Free energy of a five-colour plaquette model on the square lattice

Each site of the infinite square lattice has one of the colours a, b, c, d, e. Counting the distinct colours in it, each 2×2 block has Boltzmann weight 2 with one colour; 1 with two colours or three colours; and is otherwise forbidden. Bound κ = lim Z^(1/N), where Z sums these weights on a rectangle of N sites with free boundaries. The free energy per site is −kT ln κ.

Bounds are rounded outwards (lower ones down, upper ones up), and the gaps between them come from the printed numbers.

Let λₙ and μₙ be the growth factors of Z per row on an open strip and on a cylinder, with rows of n sites. Building Z column by column instead uses a matrix S that is symmetric, because the weights are mirror symmetric. Rayleigh's principle for S, with half of a strip as trial vector, gives κ^(n−m) ≥ λₙ/λₘ for odd m < n, and tr Sⁿ gives κⁿ ≤ μₙ for even n (Calkin–Wilf).

Each growth factor is the top eigenvalue of a transfer matrix T. Rows equivalent under spatial symmetry or any permutation of the states form one class. Entry (i, j) sums the weights of all rows of class j that can follow one of class i. Rows that are forbidden, or that nothing can follow, are left out.

Strip of 1, on a alone: λ₁ = 5.
Strip of 2, on aa, ab: T = [6 20; 5 14], so λ₂ = 10 + 2√29 ≈ 20.770.
Cylinder of 2, joined both ways round, on aa, ab: T = [8 20; 5 14], so μ₂ = 11 + √109 ≈ 21.440.
Strip of 3, on aaa, aab, aba, abc: T = [8 48 20 60; 6 38 14 42; 5 28 14 30; 5 28 10 30] maps (35, 26, 20, 19) to (3068, 2276, 1753, 1673), so 2276/26 ≤ λ₃ ≤ 1673/19. Numerically, λ₃ ≈ 87.742.
Cylinder of 3, on aaa, aab, abc: T = [12 72 60; 6 46 30; 5 30 24] has the characteristic factor x³ − 82x² + 312x + 120, so μ₃ ≈ 77.979.
Strip of 4, on aaaa, aaab, aaba, aabb, aabc, abab, abac, abba, abbc, abca, abcd: T = [12 64 48 28 144 20 120 24 72 60 120; 8 50 38 24 108 14 84 18 54 42 84; 6 38 32 18 78 14 72 14 42 30 60; 7 48 36 23 108 14 84 20 60 42 84; 6 36 26 18 82 10 60 14 42 30 60; 5 28 28 14 60 14 60 14 30 18 36; 5 28 24 14 60 10 52 10 30 22 40; 6 36 28 20 84 14 60 18 42 30 48; 6 36 28 20 84 10 60 14 42 30 56; 5 28 20 14 60 6 44 10 30 24 42; 5 28 20 14 60 6 40 8 28 21 49] maps (55, 41, 31, 41, 30, 24, 23, 30, 30, 22, 22) to (20320, 15092, 11610, 15092, 11090, 8889, 8541, 11246, 11206, 8225, 8101), so 15092/41 ≤ λ₄ ≤ 11246/30. Numerically, λ₄ ≈ 370.65.
Cylinder of 4, on aaaa, aaab, aabb, aabc, abab, abac, abcd: T = [20 128 56 288 20 120 120; 8 82 36 156 14 72 60; 7 72 43 168 14 60 48; 6 52 28 124 6 44 42; 5 56 28 72 14 60 24; 5 48 20 88 10 46 26; 5 40 16 84 4 26 41] maps (49, 28, 27, 20, 17, 16, 14) to (15776, 9010, 8750, 6380, 5543, 5159, 4535), so 6380/20 ≤ μ₄ ≤ 5543/17. Numerically, μ₄ ≈ 321.40.

Each eigenvalue lies between a Rayleigh quotient and the largest ratio (Tv)ᵢ/vᵢ of a positive vector (Collatz–Wielandt), and what follows uses those enclosures unrounded, or the exact values. The table takes the best m, and gives the least gap so far in ln κ over the estimated entropy, Δ ≈ 1.41 per site. The time at n = 5 includes finding μ₅.
n | m | κ ≥ | κ ≤ | gap/Δ | time
2 | 1 | 4.1540 | 4.6304 | 7.7% | <0.01 s
3 | 1 | 4.1890 | – | 7.1% | <0.01 s
4 | 3 | 4.2243 | 4.2342 | 0.17% | 0.01 s
5 | 3 | 4.2243 | – | 0.17% | 0.07 s
6 | 5 | 4.22431 | 4.22476 | 0.0076% | 0.3 s
7 | 5 | 4.22431 | – | 0.0076% | 0.5 s
8 | 7 | 4.224316 | 4.224341 | 0.00042% | 18 s

Parity matters here: λ₃/λ₂ = 4.224396 exceeds κ.

Altogether 1.4408573 ≤ ln κ ≤ 1.4408633. With all weights raised to the powers 1 ∓ 0.01, μ₈ gives κ ≤ 4.223003 and κ ≤ 4.225692. As ln κ is convex in that power, chords to κ ≥ 4.224316 bound its slope, the mean log weight per site: 0.0310 ≤ ⟨ln w⟩ ≤ 0.0326. So the entropy has 1.4082 ≤ ln κ − ⟨ln w⟩ ≤ 1.4099.